Weighted cluster bounds for the pair-hopping model on the stacked honeycomb lattice at n = 1

Spin-½ electrons move on an infinite three-dimensional lattice with sites A and B in each cell. Each cell's bonds, with the far end's cell offset in brackets, are of two types:
  α: A–B, B–A(1,0,0), B–A(0,1,0)
  β (between layers): A–A(0,0,1), B–B(0,0,1)
Each site has five bonds.

  H = Σ_bonds [−t T_ij − W P_ij] + Σ_sites (U/2) q_i²,

with T_ij = Σ_σ (c†_iσ c_jσ + h.c.), q_i = n_i − 1 and P_ij = c†_i↑ c†_i↓ c_j↓ c_j↑ + h.c. Here t = 1, W = 1 and U = −2. There is n = 1 electron per site, and e is the ground-state energy per site. How well do clusters of 2 to 8 sites bound e from below?

Bounds are rounded outwards (lower ones down, upper ones up), and levels are rounded down unless marked “about”. Unless stated otherwise, gaps and percentages come from the printed numbers.

Single bonds. Sharing each site's terms equally among its bonds writes H as a sum of two-site operators h.
  α, 3 per cell: h = −T_12 − P_12 − 0.2(q_1² + q_2²). Its covalent and even ionic singlets form [[0, −2], [−2, −1.4]]. With N = 0 to 4 electrons the lowest levels are −0.4, −1.2, −0.7 − 0.1√449 ≥ −2.8190, −1.2 and −0.4.
  β, 2 per cell: the same h as α.
The minima add, so e ≥ [3 × (−2.819) + 2 × (−2.819)]/2 = −7.0475.

Upper bounds come from trial states. Uncorrelated sites, filled at random so as to minimize just the on-site terms, have energy −1. A BCS state (on-site pair amplitudes up to 0.40) gives e ≤ −2.9614. Separate rods holding 7/10 of the bonds, in matrix-product states of bond dimension 50, give e ≤ −2.5129. A gap is the distance from a lower bound to −2.9614, relative to the energy −1 + 2.9614 = 1.9614 gained over the uncorrelated sites.

Anderson's clusters. Averaging a ground state over the lattice's symmetries keeps its energy and gives equivalent terms equal means. All sites are equivalent. So if a cluster operator h has the same total coefficient, for each type of term, as one cell of H, then 2e = ⟨h⟩, which is at least the lowest level λ of h over all sectors of particle number and Sᶻ. Particle–hole symmetry makes a chemical potential unnecessary. A cluster's means refer to the lowest state of h, or to a mixture if there are several. The table gives the lower bound on e when each total is shared equally, and when the shares are optimized. Sites are named by position, so B100 is site B of cell (1,0,0).
row | sites | shape | bonds | largest sector | equal weights | optimized | gap | seconds
(a) | A000 B000 A001 | path | 1α 1β | 9 | −5.1676 | −5.0570 | 107% | <0.1
(b) | A000 B000 A001 B001 | 4-ring | 2α 2β | 36 | −4.6461 | −4.6461 | 86% | <0.1
(c) | A000 A001 B001 A002 | star | 1α 2β | 36 | −4.9735 | −4.7883 | 93% | <0.1
(d) | A000 B000 A001 B001 A002 | 4-ring, one dangling site | 2α 3β | 100 | −4.7340 | −4.5866 | 83% | 0.2
(e) | B000 A001 B001 B002 A011 | star | 2α 2β | 100 | −3.9958 | −3.7509 | 40% | 0.1
(f) | A000 B000 A001 B001 A002 B002 | two 4-rings | 3α 4β | 400 | −4.5966 | −4.5670 | 82% | 0.2
(g) | B000 A001 B001 B002 A011 A101 | star | 3α 2β | 400 | −3.6884 | −3.4158 | 23% | 0.4
(h) | A000 B000 A001 B001 A002 B002 A011 | two 4-rings, one dangling site | 4α 4β | 1225 | −4.1669 | −3.7205 | 39% | 2
(i) | A000 B000 A001 B001 B002 A011 A101 | 4-ring, three dangling sites | 4α 3β | 1225 | −3.8453 | −3.3931 | 22% | 2
(j) | A000 B000 A001 B001 A010 A011 A100 A101 | three 4-rings | 6α 4β | 4900 | −3.9749 | −3.6673 | 36% | 4
(k) | A000 B000 A001 B001 A002 B002 A011 A101 | two 4-rings, two dangling sites | 5α 4β | 4900 | −3.9375 | −3.3865 | 22% | 7
With equal weights (d), (f), (h), (i), (j) and (k) each lose to some smaller cluster. Optimized, (g) with 6 sites beats every equal-weight row. At equal size, optimized (e) beats (d), (g) beats (f), (i) beats (h) and (k) beats (j) despite having fewer bonds.

Number the sites as listed, from 1. Row (a) has bonds α 12, β 13. Its optimized weights round to
  h = −3 T_12 − 2 T_13 − 3 P_12 − 2 P_13 − 2.56 q_1² + 0.28 q_2² + 0.28 q_3².
With 0, 1, 2, … electrons the lowest levels are about −2.00, −4.74, −10.114, −10.112, −10.114, −4.74, −2.00. The proved minimum gives e ≥ −10.1144/2 = −5.0572. A separate certificate, not shown, has less rounded coefficients, and its own minimum over all particle numbers gives −5.0570.

Row (e) has bonds α 23 35, β 13 34. Its optimized weights round to
  h = −3(T_23 + T_35)/2 − 2(T_13 + T_34)/2 − 3(P_23 + P_35)/2 − 2(P_13 + P_34)/2 + 0.41(q_1² + q_4²)/2 + 0.63(q_2² + q_5²)/2 − 3.04 q_3².
The levels are about −2.00, −3.66, −7.19, −7.31, −7.502, −7.500, −7.502, −7.31, −7.19, −3.66, −2.00. The proved minimum gives e ≥ −7.5022/2 = −3.7511. A separate certificate with less rounded coefficients gives −3.7509.

Row (g) has bonds α 23 35 36, β 13 34. Its optimized weights round to
  h = −3(T_23 + T_35 + T_36)/3 − 2(T_13 + T_34)/2 − 3(P_23 + P_35 + P_36)/3 − 2(P_13 + P_34)/2 + 0.49(q_1² + q_4²)/2 + 0.74(q_2² + q_5² + q_6²)/3 − 3.23 q_3².
The levels are about −2.00, −3.34, −6.33, −6.46, −6.71, −6.73, −6.833, −6.73, −6.71, −6.46, −6.33, −3.34, −2.00. The proved minimum gives e ≥ −6.8326/2 = −3.4163. A separate certificate with less rounded coefficients gives −3.4158.

Row (k) has bonds α 12 34 47 48 56, β 13 24 35 46. In its certificate, h is the sum over rows of the coefficient times the average of the operators.
operators | equal share | mean at equal shares (uncertified) | optimized coefficient, rounded
T_ij on α bonds, total −3:
  T_12, T_56 | 2/5 | 1.41 | −0.06
  T_34 | 1/5 | 0.47 | −0.99
  T_47, T_48 | 2/5 | 1.00 | −1.95
T_ij on β bonds, total −2:
  T_13, T_35 | 1/2 | 0.79 | −0.07
  T_24, T_46 | 1/2 | 0.43 | −1.93
q_i², total −2:
  q_1², q_5² | 1/4 | 0.72 | −0.05
  q_2², q_6² | 1/4 | 0.76 | 0.46
  q_3² | 1/8 | 0.80 | 0.27
  q_4² | 1/8 | 0.71 | −3.23
  q_7², q_8² | 1/4 | 0.87 | 0.55
P_ij on α bonds, total −3:
  P_12, P_56 | 2/5 | 0.56 | −0.04
  P_34 | 1/5 | 0.29 | −1.09
  P_47, P_48 | 2/5 | 0.45 | −1.87
P_ij on β bonds, total −2:
  P_13, P_35 | 1/2 | 0.32 | −0.08
  P_24, P_46 | 1/2 | 0.22 | −1.92
The levels are about −2.00, −3.30, −6.21, −6.38, −6.60, −6.67, −6.769, −6.773, −6.775, −6.773, −6.769, −6.67, −6.60, −6.38, −6.21, −3.30, −2.00. The proved minimum gives e ≥ −6.7749/2 ≥ −3.3875. A separate certificate with less rounded coefficients gives −3.3865. Equal weights let ⟨T_12⟩ exceed ⟨T_34⟩ by 0.94, and the optimum brings both to about 0.70.

Reweighting (k) gains 0.5510, or 56% of its gap at equal weights. By the unrounded bounds of separate runs, reweighting only T_ij gives 31% of that gain, only P_ij gives 22% and only q_i² gives 16%. Reweighting all but T_ij gives 50%, all but P_ij gives 78% and all but q_i² gives 70%.

The gap 0.4251 of (k) splits among the terms of H by the difference of their uncertified means:
term | coefficient per site | mean in the bound | in the best trial state | part of the gap
T_ij on α bonds | −1.5 | 0.699 | 0.511 | 0.282
T_ij on β bonds | −1 | 0.680 | 0.483 | 0.197
q_i² | −1 | 0.773 | 0.824 | −0.051
P_ij on α bonds | −1.5 | 0.35666 | 0.35667 | −0.00002
P_ij on β bonds | −1 | 0.350 | 0.353 | −0.003

Result: −3.3865 ≤ e ≤ −2.9614, a gap of 22%. The lower bound comes from the separate certificate for row (k).